Ground-state bootstrap of a double well coupled to two harmonic modes

On the whole of ℝ³, with ħ = 1, H = ½(p_x² + p_y² + p_z²) + V and
  V = 0.25(x² − 1)² + 0.25x + 0.5(y − x/2)² + (z − x/2)².
Bound the ground energy E₀ on both sides.

Bounds, including derived ones, are rounded outwards (lower ones down, upper ones up). Widths, growth factors and percentages come from the printed numbers, and keep two significant digits.

Expanded, V = 0.25x⁴ − 0.125x² − 0.5xy − xz + 0.5y² + z² + 0.25x + 0.25. The partial derivatives of V are
  V_x = x³ − 0.25x − 0.5y − z + 0.25
  V_y = −0.5x + y
  V_z = −x + 2z
Stationarity, ⟨[H, O]⟩ = 0, gives
  O = xp_x: ⟨p_x²⟩ = ⟨x⁴⟩ − 0.25⟨x²⟩ − 0.5⟨xy⟩ − ⟨xz⟩ + 0.25⟨x⟩
  O = yp_y: ⟨p_y²⟩ = −0.5⟨xy⟩ + ⟨y²⟩
  O = zp_z: ⟨p_z²⟩ = −⟨xz⟩ + 2⟨z²⟩
  O = p_x: ⟨x³⟩ − 0.25⟨x⟩ − 0.5⟨y⟩ − ⟨z⟩ + 0.25 = 0
  O = p_y: −0.5⟨x⟩ + ⟨y⟩ = 0
So E₀ = ⟨ε⟩, with ε = 0.75x⁴ − 0.25x² − xy − 2xz + y² + 2z² + 0.375x + 0.25.

Every state has ⟨O†O⟩ ≥ 0, and the ground state also has ⟨O†[H, O]⟩ ≥ 0, as O cannot lower its energy. For O = ∂_x + W, with a polynomial W, these are ⟨P⟩ ≥ 0 and ⟨N⟩ ≥ 0, where
  P = xV_x + W² − W_x, N = ½V_xx − 2WV_x + 0.5|∇W|², and likewise in the other variables.

From below:
  O = ∂_x + 0.29 + 0.69x − 0.31y − 0.48z − 0.23x²: P₁ = 1.0529x⁴ − 0.3174x³ + 0.1426x²y + 0.2208x²z + 0.0927x² − 0.9278xy − 1.6624xz + 0.0961y² + 0.2976yz + 0.2304z² + 1.1102x − 0.1798y − 0.2784z − 0.6059
  O = ∂_y + 0.11 − 0.33x + 0.93y − 0.07z − 0.08x²: P₂ = 0.0064x⁴ + 0.0528x³ − 0.1488x²y + 0.0112x²z + 0.0913x² − 1.1138xy + 0.0462xz + 1.8649y² − 0.1302yz + 0.0049z² − 0.0726x + 0.2046y − 0.0154z − 0.9179
  O = ∂_z + 0.11 − 0.5x − 0.07y + 1.3z − 0.09x²: P₃ = 0.0081x⁴ + 0.09x³ + 0.0126x²y − 0.234x²z + 0.2302x² + 0.07xy − 2.3xz + 0.0049y² − 0.182yz + 3.69z² − 0.11x − 0.0154y + 0.286z − 1.2879
  ε − 0.5P₁ − 0.5P₂ − 0.5P₃ = 0.2163x⁴ + 0.0873x³ − 0.0032x²y + 0.001x²z − 0.4571x² − 0.0142xy − 0.0419xz + 0.01705y² + 0.0073yz + 0.03735z² − 0.0888x − 0.0047y + 0.0039z + 1.65585
This equals 1.37 + vᵀGv, where the positive pivots of G's Gaussian elimination show that it is a sum of squares:
  v = (z, y, x², x, 1), G = [0.03735, 0.00365, 0.0005, −0.02095, 0.00195; 0.00365, 0.01705, −0.0016, −0.0071, −0.00235; 0.0005, −0.0016, 0.2163, 0.04365, −0.242; −0.02095, −0.0071, 0.04365, 0.0269, −0.0444; 0.00195, −0.00235, −0.242, −0.0444, 0.28585], pivots ≈ 0.037, 0.017, 0.22, 0.0049, 0.0094
Hence E₀ ≥ 1.37.

Give weight 1 to x and weight 2 to y, z and each momentum. Both conditions, for all O up to a total weight, and stationarity, for products of two such O, form a semidefinite program in the moments. Its least and greatest ⟨H⟩ bound E₀, and its duals are checked exactly. The width between the bounds is relative to the zero-point energy, E₀ − min V ≈ 1.90.

constraints | free moments | lower | upper | width | seconds
⟨V⟩ with position moments only | 13 | −0.2641 | none | — | 0.009
weight 2, without ⟨O†[H, O]⟩ ≥ 0 | 9 | 1.41 | none | — | 0.01
weight 2 (8 operators) | 10 | 1.41 | 1.90 | 0.26 | 0.02
weight 3 (14 operators) | 28 | 1.623 | 1.685 | 0.033 | 0.05
weight 4 (35 operators) | 60 | 1.6337635 | 1.633790 | 1.4×10⁻⁵ | 0.6
weight 5 (56 operators) | 136 | 1.63377275 | 1.63377283 | 4.2×10⁻⁸ | 5

Trial states give E₀ ≤ 1.731 (Hartree product) and E₀ ≤ 1.63377280 (24 oscillator states a variable). The bootstrap's upper bound passes the first at weight 3.

With constraints left out at weight 4, each bound's distance from the opposite end of the best interval, [1.63377275, 1.63377280], grows by the factor in brackets:

restriction | lower | upper
no product of two momenta | 1.63352 (×27) | 1.6366 (×160)
⟨O†O⟩ only without momenta | 1.46 (×19000) | 1.667 (×1900)
⟨O†[H, O]⟩ ≥ 0 only to weight 3, stationarity kept | 1.6285 (×570) | 1.681 (×2700)
no O of weight 4 acts on y | 1.633679 (×10) | 1.63421 (×25)
no O of weight 4 acts on z | 1.63366 (×12) | 1.63416 (×22)

The same constraints bound other means. The further columns are uncertified.

mean of | certified at weight 4 | a loose optimum at weight 2, without ⟨O†[H, O]⟩ ≥ 0 | Hartree product state
x | [−0.45525, −0.45513] | −0.11 | −0.59
y | [−0.22763, −0.22756] | −0.053 | −0.30
z | [−0.22763, −0.22756] | −0.053 | −0.30
x² | [0.75864, 0.75880] | 1.13 | 0.75
y² | [0.61202, 0.61207] | 0.68 | 0.59
z² | [0.47749, 0.47754] | 0.55 | 0.44
xy | [0.25643, 0.25652] | 0.41 | 0.18
yz | [0.11729, 0.11734] | 0.19 | 0.088
xz | [0.27828, 0.27836] | 0.44 | 0.18

The variance of x is at least 0.551, so the dipole sum rule makes its polarizability at least 4 × 0.551² ≥ 1.214. A Gaussian with variances 0.37, 0.5 and 0.35, centred at (−0.58, −0.29, −0.29), gives E₀ ≤ 1.754, above the best upper bound by 6.3% of the zero-point energy. The harmonic approximation min V + ½Σω, with min V ≈ −0.264 and ω ≈ 0.92, 1.25, 2.00, gives 1.821, which is provably too high.